Cutting planes from counting electrons and coupling spins: 7 electrons in 6 orbitals of NC···Cl···H with Cl 1.88 Å from C and 2.53 Å from H

The reacting complex NC···Cl···H, with Cl 1.88 Å from C and 2.53 Å from H, in a straight line. Bond lengths in Å: C–N 1.14. We keep 7 electrons in 6 localized ROHF/cc-pVDZ orbitals of the doublet, and freeze the other 24. Filled in the mean field: 1 = σ(Cl–C), 2 = sp(N), 3 = π(C–N). Half filled: 4 = s(H). Empty: 5 = σ*(Cl–C), 6 = π*(C–N).

H = Σ h_pq E_pq + ½ Σ (pq|rs)(E_pq E_rs − δ_qr E_ps), where E_pq = a_p†a_q + b_p†b_q, and a and b annihilate up and down electrons. Our bounds are for this finite model, defined by these rounded integrals, with h_pq = h_qp, (pq|rs) = (qp|rs) = (rs|pq) and all others zero. Repulsion integrals under 4 were replaced by their mean field. All energies are in millihartree.
h11 = −2704, h22 = −2889, h33 = −2762, h44 = −1249, h55 = −2057, h66 = −2426, h12 = 45, h14 = −60, h15 = 292, h24 = −13, h25 = 50, h36 = 133, h45 = 130
(11|11) = 601, (11|22) = 227, (11|33) = 340, (11|44) = 162, (11|55) = 540, (11|66) = 379, (22|22) = 764, (22|33) = 483, (22|44) = 92, (22|55) = 227, (22|66) = 503, (33|33) = 538, (33|44) = 108, (33|55) = 334, (33|66) = 532, (44|44) = 623, (44|55) = 189, (44|66) = 114, (55|55) = 530, (55|66) = 371, (66|66) = 556
(13|13) = 14, (15|15) = 145, (16|16) = 26, (23|23) = 39, (25|25) = 7, (26|26) = 59, (35|35) = 12, (36|36) = 153, (45|45) = 11, (56|56) = 25
(11|12) = 4, (11|14) = 23, (11|15) = −41, (11|25) = 20, (11|36) = 99, (11|45) = −34, (22|12) = −9, (22|14) = 10, (22|15) = −50, (22|24) = 10, (22|25) = −51, (22|36) = −168, (22|45) = −15, (33|12) = −11, (33|14) = 18, (33|15) = −97, (33|24) = 4, (33|25) = −17, (33|36) = −34, (33|45) = −24, (44|12) = 4, (44|14) = −20, (44|15) = 30, (44|24) = −5, (44|25) = 7, (44|36) = 13, (44|45) = 54, (55|12) = 4, (55|14) = 17, (55|15) = −32, (55|25) = 19, (55|36) = 94, (55|45) = −30, (66|12) = −11, (66|14) = 20, (66|15) = −110, (66|24) = 4, (66|25) = −17, (66|36) = −23, (66|45) = −27
(12|15) = 11, (13|16) = 18, (13|23) = −4, (13|35) = −12, (13|56) = −18, (14|15) = −14, (14|36) = 7, (14|45) = −4, (15|25) = 6, (15|36) = −40, (15|45) = 10, (16|26) = −11, (16|35) = −16, (16|56) = −24, (23|26) = −44, (23|56) = 4, (25|36) = 21, (26|35) = 5, (26|56) = 5, (35|56) = 16, (36|45) = −8

How far can a lower bound on the energy E of the lowest doublet be raised by linear inequalities that can be derived by hand, with no new matrix conditions? The variational 2-RDM (two-electron reduced density matrix) lower bound, or bootstrap, is a semidefinite program. Its unknowns are the one- and two-body moments (expectation values), and it minimizes ⟨H⟩ under conditions that the true state meets. The moments that it finds, the minimizer, need not be those of any state. They can be taken real, and averaged over spin rotations and the changes of orbitals' signs that leave H unchanged. For an open shell, averaging over rotations makes the program smaller but the bound weaker. We start with the sum rules ⟨N⟩ = 7, ⟨E_pq N⟩ = 7⟨E_pq⟩ and ⟨S²⟩ = ¾, and with ⟨O†O⟩ ≥ 0 for every O that removes two electrons (the P condition), adds two (Q) or moves one (G). At each step we try several further conditions, and keep the cheapest that gains at least two thirds as much as the best.

For orbital 1, say, α1 = a1†a1, β1 = b1†b1, α1′ = 1 − α1, n1 = E11, m1 = 2 − n1, q1 = n1 − 1, S1 is its spin, and z1, s1 and d1 project on zero, single and double occupation. A configuration lists the number of electrons in each orbital. The upper bound comes from a truncated configuration-interaction (CI) trial state, here CI in the configurations 222100, 220102, 022120, 121111, 202102, 211111, 020122, 022210, 112120, 112102, 212110 and 022102, at −11287.748. Its main configurations, with their weights rounded down, are 222100 95.4%, 220102 2.6%, 022120 1.2%, 121111 0.30%, 202102 0.14%, 211111 0.08%. We build several such states with the help of full CI, which is affordable here, and pick one with a small error. Full CI also guides the search, by showing how much is left to gain. Numbers are computed in floating point unless they are called proved. Proved bounds are rounded outwards. Unproved energies and gains can be off by 1 in their last digit, as we round them so that they add up. Working uses the printed numbers, an expectation value given without working uses the unrounded moments, and a 0 may be a small number rounded.

Step 1. P, Q and G give −11291.954, which leaves a gap of 4.206. We show a few of the moments, rounded, in units of 10⁻⁴. We mostly pick ones that differ a lot from the trial state's, or that a test below depends on.
moment | meaning | trial state | minimizer
d5 | σ*(Cl–C) doubly occupied | 134 | 163
m1n5 | holes in σ(Cl–C) times electrons in σ*(Cl–C) | 567 | 669
m2n6 | holes in sp(N) times electrons in π*(C–N) | 70 | 115
m3n6 | holes in π(C–N) times electrons in π*(C–N) | 1096 | 1172
S3·S4 | spin correlation of π(C–N) and s(H) | 0 | 132
S4·S5 | spin correlation of s(H) and σ*(Cl–C) | 0 | −196
E51² | a pair from σ(Cl–C) to σ*(Cl–C) | −2279 | −2420
Against the trial state, the minimizer changes the terms of H that move no electrons by +6.67. Among the others, it saves most on moving a pair from σ(Cl–C) to σ*(Cl–C) (−2.06), then an electron from s(H) to σ*(Cl–C) (−1.86), then two electrons from σ(Cl–C) and π(C–N) to σ*(Cl–C) and π*(C–N) (−1.56).

To find the numbered tests, we scan thousands of simple inequalities at the minimizer, and pick a few that it breaks, favouring short ones with a large estimated gain.

(1) X = α4 + α5 − α1′ takes integer values, so X(X − 1) ≥ 0.
⟨½X(X − 1)⟩ = ⟨α1′ − α1′α4 − α1′α5 + α4α5⟩ = 170 − 104 − 168 + 20 = −82, which is impossible. The trial state gives 9.9.

(2) The spin of σ*(Cl–C) can't pair fully with s(H) and π*(C–N) at once. They have spin j ≤ 1, and its product with a spin ½ is at least −(j + 1)/2. So S5·(S4 + S6) ≥ −s5.
⟨s5 + S4·S5 + S5·S6⟩ = 38 + (−196) + (−14) = −172, which is impossible. The trial state gives 18.1.

(3) X = m2 + m3 − n6, or 4 less the electrons in sp(N), π(C–N) and π*(C–N), takes integer values, so X² ≥ X.
⟨X⟩ = ⟨m2 + m3 − n6⟩ = 73 + 619 − 632 = 60
⟨X²⟩ = ⟨m2 + m3 + n6 + 2 z2 + 2 z3 + 2 d6 + 2 m2m3 − 2 m2n6 − 2 m3n6⟩ = 73 + 619 + 632 + 2(21) + 2(285) + 2(307) + 2(21) − 2(115) − 2(1172) = 18
⟨½X(X − 1)⟩ = ½(18) − ½(60) = −21, which is impossible. The trial state gives 5.2. Mixing in 21/26.2 ≈ 80% of the trial state would repair it, so alone it can close at most that much of the gap.

A condition's cost is its number of Lagrange multipliers: one for an equation or inequality, and r(r + 1)/2 for each spin block with r rows, which makes 2034 for P, Q and G. Its gain is the rise in the bound when we add it and solve again.
condition | cost | gain
(1) alone | 1 | 0.251
(2) alone | 1 | 0.205
(3) alone | 1 | 0.214
(1) for every choice of orbitals | 20 | 0.358
(3) for every choice of orbitals | 20 | 0.214
(2) for every choice of orbitals | 60 | 0.332
We keep (1) alone, and the gap falls to 3.955.

Step 2.
moment | meaning | trial state | minimizer
d6 | π*(C–N) doubly occupied | 282 | 307
S1·S4 | spin correlation of σ(Cl–C) and s(H) | 0 | 56
S4·S6 | spin correlation of s(H) and π*(C–N) | 0 | 111
E51² | a pair from σ(Cl–C) to σ*(Cl–C) | −2279 | −2428
E54² | a pair from s(H) to σ*(Cl–C) | 0 | −30

(4) W = 2 S3·S6 + S5·S6 vanishes unless π*(C–N) has an unpaired electron. If only orbital 3 has one too, W ≥ −3/2, and if only 5 has, W ≥ −¾. If both have, W is ¾ in the quartet and −¾ ± ½√3 in the doublets. So, rounding down, W ≥ −(13/8) s6.
⟨(13/8) s6 + 2 S3·S6 + S5·S6⟩ = (13/8)(16) + 2(−17) + (−10) = −18, which is impossible. The trial state gives 18.6. So alone it can close at most 18/36.6 ≈ 49% of the gap.

(5) An orbital that is empty or doubly occupied acts as a spin ½ (Anderson's pseudospin), which adding a pair flips. W = ¼[(n4 − 1)(n5 − 1) + (E45² + E54²)] is a product of the pseudospins of s(H) and σ*(Cl–C). It is ¼ or −¾ if neither is singly occupied, and otherwise 0. So W ≥ −¾(1 − s4).
⟨¾(1 − s4) + W⟩ = ⟨¾ − ¼ q4 − ¾ s4 + ¼ q4n5 + ½ E54²⟩ = 7500 − ¼(28) − ¾(9972) + ¼(−24) + ½(−30) = −7, which is impossible. The trial state gives 1.7. So alone it can close at most 7/8.7 ≈ 80% of the gap.

(6) The spin of s(H) can couple to σ(Cl–C) only while that holds one electron, and S1·S4 is −¾ in a singlet and ¼ in a triplet. So S1·S4 ≤ ¼ s1.
⟨¼ s1 − S1·S4⟩ = ¼(15) − 56 ≈ −52, which is impossible. The trial state gives 8.2.

condition | cost | gain
(4) alone | 1 | 0.071
(5) alone | 1 | 0.009
(6) alone | 1 | 0.041
(3) alone | 1 | 0.211
(4), (5) and (6) | 3 | 0.111
(5) for every choice of orbitals | 30 | 0.009
(6) for every choice of orbitals | 30 | 0.152
(2) for every choice of orbitals | 60 | 0.097
(4) for every choice of orbitals | 120 | 0.110
We keep (3) alone, and the gap falls to 3.744.

Step 3.
moment | meaning | trial state | minimizer
d6 | π*(C–N) doubly occupied | 282 | 310
S3·S4 | spin correlation of π(C–N) and s(H) | 0 | −106
S4·S5 | spin correlation of s(H) and σ*(Cl–C) | 0 | −60
S4·S6 | spin correlation of s(H) and π*(C–N) | 0 | 143
E51² | a pair from σ(Cl–C) to σ*(Cl–C) | −2279 | −2428

(7) The spin of s(H) can couple to π*(C–N) only while that holds one electron. So S4·S6 ≤ ¼ s6.
⟨¼ s6 − S4·S6⟩ = ¼(17) − 143 ≈ −139, which is impossible. The trial state gives 9.9.

(8) Let T = S2 + S4 + S5, the spin of sp(N), s(H) and σ*(Cl–C), and X = s4 − s2 − s5. If just 4 is singly occupied, X = 1 and a spin is left over, so T² ≥ ¾. Otherwise X ≤ 0. So T² ≥ ¾X.
⟨T² − ¾X⟩ = ⟨(3/2) s2 + (3/2) s5 + 2 S2·S4 + 2 S2·S5 + 2 S4·S5⟩ = (3/2)(27) + (3/2)(20) + 2(−22) + 2(−9) + 2(−60) = −111.5, which is impossible. The trial state gives 69. So alone it can close at most 111.5/180.5 ≈ 62% of the gap.

condition | cost | gain
(7) alone | 1 | 0.020
(8) alone | 1 | 0.029
(7) and (8) | 2 | 0.036
(4), (5) and (6) | 3 | 0.063
(7) for every choice of orbitals | 30 | 0.149
(6) for every choice of orbitals | 30 | 0.149
(8) for every choice of orbitals | 60 | 0.032
We keep (7) for every choice of orbitals, and the gap falls to 3.595.

In one more step we solve with 7 conditions, but the one that we would keep narrows the gap by under 1%. We stop without it.

Erdahl's T1 condition is ⟨O†O + OO†⟩ ≥ 0 for any sum O of products of three annihilators. The three-body terms cancel. T2 is like T1, but for products of a creator followed by two annihilators. T2′ extends T2 by letting each of its two squares add its own single annihilators, on any of the same orbitals, to O.
These three additions cost 32, and close 15% of the gap. Leaving out each addition in turn would lose 0.001, 0.208 and 0.149. For comparison, P, Q and G would leave 1.385 with all of T1 at a cost of 2695, or 0.686 with all of T2′ at a cost of 30201. On top of all of T2′, our inequalities would add next to nothing.

For the member of the multiplet with Sz = S, which S₊ annihilates, instead of the average over rotations, P, Q and G alone would cost 5772 and leave an energy gap of 3.320.

For the conditions that we kept, the Lagrange multipliers write H as a constant plus terms with nonnegative expectation values (a sum-of-squares certificate, too long to print). Rounding them and the trial state, checking in exact arithmetic and rounding the result outwards proves −11291.344 ≤ E ≤ −11287.748.
Evaluating the certificate in the trial state shows where the remaining gap is, rounded so as to add up: 0.141 in P, 0.658 in Q, 2.509 in G, 0.008 in (1), 0.107 in (3) and 0.172 in (7) for every choice of orbitals. Full CI gives −11288.389, so 0.641 of the gap is the trial state's own error.